Sturm sequences for a biaxial spin 8 in a field

A spin 8 has H = D(Sᶻ)² + bSᶻ + g[(S⁺)² + (S⁻)²]/2, in the sector of even Sᶻ. Enclose the two lowest levels E₀ and E₁ for
  (a) D = 3, b = 4, g = 3
  (b) D = −1, b = 8, g = 1
  (c) D = −2, b = 4, g = 3
  (d) D = −2, b = −1, g = 3

Bounds are rounded outwards (lower ones down, upper ones up), and square roots are rounded up. Percentages come from the rounded numbers as printed, and are rounded up.

(a) In the states with Sᶻ = 2k − 8, for k = 0 to 8, H is tridiagonal, and the squared element from k to k + 1 is cₖ = g²(k + 1)(2k + 1)(8 − k)(15 − 2k). The diagonal is d = (160, 84, 32, 4, 0, 20, 64, 132, 224), and c = (1080, 4914, 8910, 11340, 11340, 8910, 4914, 1080). With √c ≤ (32.9, 70.1, 94.4, 106.5, 106.5, 94.4, 70.1, 32.9), Gershgorin gives E₀ ≥ −213. Gaussian elimination writes H − E as a sum of squares, weighted by the pivots q₀ = d₀ − E and qₖ₊₁ = dₖ₊₁ − E − cₖ/qₖ. By Sylvester's law of inertia, as many are negative as there are levels below E. They are exact fractions, shown rounded:
E | pivots (rounded) | levels below E
−169 | 329.00, 249.72, 181.32, 123.86, 77.45, 42.57, 23.72, 93.84, 381.49 | 0
−168 | 328.00, 248.71, 180.24, 122.57, 75.48, 37.76, −3.97, 1537.72, 391.30 | 1
−79 | 239.00, 158.48, 79.99, −28.38, 478.51, 75.30, 24.68, 11.86, 211.92 | 1
−78 | 238.00, 157.46, 78.79, −31.08, 442.84, 72.39, 18.92, −49.71, 323.73 | 2
So −169 < E₀ < −168 and −79 < E₁ < −78. E₁ − E₀ is 90 to within 1.2%.

(b) The diagonal is d = (−128, −84, −48, −20, 0, 12, 16, 12, 0), and c = (120, 546, 990, 1260, 1260, 990, 546, 120). With √c ≤ (11, 23.4, 31.5, 35.5, 35.5, 31.5, 23.4, 11), Gershgorin gives E₀ ≥ −139.
E | pivots (rounded) | levels below E
−132 | 4.00, 18.00, 53.67, 93.55, 118.53, 133.37, 140.58, 140.12, 131.14 | 0
−131 | 3.00, 7.00, 5.00, −87.00, 145.48, 134.34, 139.63, 139.09, 130.14 | 1
−97 | −31.00, 16.87, 16.64, 17.49, 24.97, 58.54, 96.09, 103.32, 95.84 | 1
−96 | −32.00, 15.75, 13.33, 1.75, −624.00, 110.02, 103.00, 102.70, 94.83 | 2
So −132 < E₀ < −131 and −97 < E₁ < −96. E₁ − E₀ is 35 to within 2.9%.

(c) The diagonal is d = (−160, −96, −48, −16, 0, 0, −16, −48, −96), and c = (1080, 4914, 8910, 11340, 11340, 8910, 4914, 1080). With √c ≤ (32.9, 70.1, 94.4, 106.5, 106.5, 94.4, 70.1, 32.9), Gershgorin gives E₀ ≥ −216.9.
E | pivots (rounded) | levels below E
−203 | 43.00, 81.88, 94.99, 93.20, 81.32, 63.56, 46.81, 50.03, 85.41 | 0
−202 | 42.00, 80.29, 92.79, 89.98, 75.97, 52.74, 17.04, −134.31, 114.04 | 1
−176 | 16.00, 12.50, −265.12, 193.61, 117.43, 79.43, 47.83, 25.25, 37.23 | 1
−175 | 15.00, 7.00, −575.00, 174.50, 110.01, 71.92, 35.11, −12.94, 162.44 | 2
So −203 < E₀ < −202 and −176 < E₁ < −175. E₁ − E₀ is 27 to within 3.8%.

(d) The diagonal is d = (−120, −66, −28, −6, 0, −10, −36, −78, −136), and c = (1080, 4914, 8910, 11340, 11340, 8910, 4914, 1080). With √c ≤ (32.9, 70.1, 94.4, 106.5, 106.5, 94.4, 70.1, 32.9), Gershgorin gives E₀ ≥ −213.
E | pivots (rounded) | levels below E
−198 | 78.00, 118.15, 128.41, 122.61, 105.51, 80.53, 51.35, 24.31, 17.57 | 0
−197 | 77.00, 116.97, 126.99, 120.84, 103.15, 77.07, 45.39, 10.73, −39.62 | 1
−167 | 47.00, 78.02, 76.02, 43.79, −91.97, 280.31, 99.21, 39.47, 3.64 | 1
−166 | 46.00, 76.52, 73.78, 39.24, −122.99, 248.20, 94.10, 35.78, −0.18 | 2
So −198 < E₀ < −197 and −167 < E₁ < −166. E₁ − E₀ is 31 to within 3.3%.